Bottom of the lowest band, from local energies, in a hexagonal lattice with plane group p6mm

A particle in the infinite continuum has H = −∇² + V, where

V = −2.5 C₁ + 2 C₂
C₁ = cos(2x − y) + cos(x − 2y) + cos(x + y)
C₂ = cos 2x + cos 2y + cos(2x − 2y)

The coordinates are the phases bᵢ·r of the cell's reciprocal basis, so ∇² = ∂x² + ∂x∂y + ∂y², with energies in units of ħ²b₁²/2m. Reciprocal vectors G = (h, j) have integer entries, and |G|² = h² + hj + j². Bound the least energy E₀, which is measured from V's mean.

Bounds are rounded outwards (lower ones down, upper ones up). Percentages come from the printed numbers.

Term by term V ≥ −(2.5×3 + 2×3) = −13.5, and subdividing the cell proves V ≥ v = −10.6. To improve on E₀ ≥ −10.6, write H = (∇ + ∇S)†·(∇ + ∇S) + ε, with S real and periodic. Here ε = V + ∇²S − |∇S|² is the local energy of exp(−S). The first term is nonnegative and annihilates exp(−S), so min ε ≤ E₀ ≤ max ε (Barta).

Build S from C₁ and C₂. Each symmetrized wave C below has −∇²C = tC, so its coefficient in ∇Cᵢ·∇Cⱼ is that in CᵢCⱼ times (tᵢ + tⱼ − t)/2.

wave | t | size at most
C₁ | 3 | 3
C₂ | 4 | 3
C₃ = cos x + cos y + cos(x − y) | 1 | 3
C₄ = cos(3x − 2y) + cos(3x − y) + cos(2x − 3y) + cos(2x + y) + cos(x − 3y) + cos(x + 2y) | 7 | 6
C₅ = cos 3x + cos 3y + cos(3x − 3y) | 9 | 3
C₆ = cos(4x − 2y) + cos(2x − 4y) + cos(2x + 2y) | 12 | 3
C₇ = cos(4x − 3y) + cos(4x − y) + cos(3x − 4y) + cos(3x + y) + cos(x − 4y) + cos(x + 3y) | 13 | 6
C₈ = cos 4x + cos 4y + cos(4x − 4y) | 16 | 3

C₁² = 3/2 + C₁ + C₅ + (1/2) C₆, so |∇C₁|² = 9/2 + (3/2) C₁ − (3/2) C₅ − (3/2) C₆
C₁C₂ = C₃ + (1/2) C₄ + (1/2) C₇, so ∇C₁·∇C₂ = 3 C₃ − (3/2) C₇
C₂² = 3/2 + C₂ + C₆ + (1/2) C₈, so |∇C₂|² = 6 + 2 C₂ − 2 C₆ − 2 C₈

For S = s₁C₁ + s₂C₂, ε has mean −4.5 s₁² − 6 s₂², and its terms include C₁ times −2.5 − 3 s₁ − 1.5 s₁² and C₂ times 2 − 4 s₂ − 2 s₂².

The coefficients −5/6 and 0.5 would make ∇²S cancel V. Tuned for a term-by-term estimate, S = 0.41 C₂ gives
ε = −1.0086 − 2.5 C₁ + 0.0238 C₂ + 0.3362 C₆ + 0.3362 C₈.
The waves add up to at most 9.589 in size, so E₀ ≥ −10.60, which is no better than v.

Tuned for the true minimum, S = −0.51 C₁ + 0.12 C₂ gives
ε = −1.25685 − 1.36015 C₁ + 1.4912 C₂ + 0.3672 C₃ + 0.39015 C₅ + 0.41895 C₆ − 0.1836 C₇ + 0.0288 C₈.
Subdivision proves −5.63 ≤ ε ≤ 5.6 everywhere.

Since min ε is concave in S, it can be maximized numerically, and then proved by subdivision. The listed waves join S in order of their terms' sizes in the last ε above. The shortfall is measured from the upper end of −5.10261 ≤ E₀ ≤ −5.10260, which Ritz's method and a Schur complement give in 523 fully symmetric functions (the ground state is positive, so it has that symmetry).

waves in S | rounded coefficients of C₁, C₂ | E₀ ≥ | relative shortfall | time
C₁ and C₂ | −0.52, 0.12 | −5.618 | 10% | 30 ms
+ C₅, C₆ | −0.69, 0.12 | −5.252 | 2.9% | 86 ms
+ C₃, C₄, C₇, C₈ | −0.55, 0.22 | −5.155 | 1.0% | 0.4 s
+ 8 more from the previous row's ε | −0.51, 0.34 | −5.1119 | 0.18% | 3.9 s

Add one wave to C₁ and C₂ and optimize again. C₃ with a rounded coefficient of 1.0 gives E₀ ≥ −5.504 (removing 22% of the shortfall), C₄ with −0.039 gives −5.463 (30%), C₅ with 0.066 gives −5.271 (67%), C₆ with 0.034 gives −5.310 (60%), C₇ with −0.022 gives −5.452 (32%) and C₈ with −0.014 gives −5.492 (24%).

Second-order perturbation theory gives −2.5²×(3/2)/3 − 2²×(3/2)/4 ≈ −4.625, which is provably too high, by about 9.4% of |E₀|.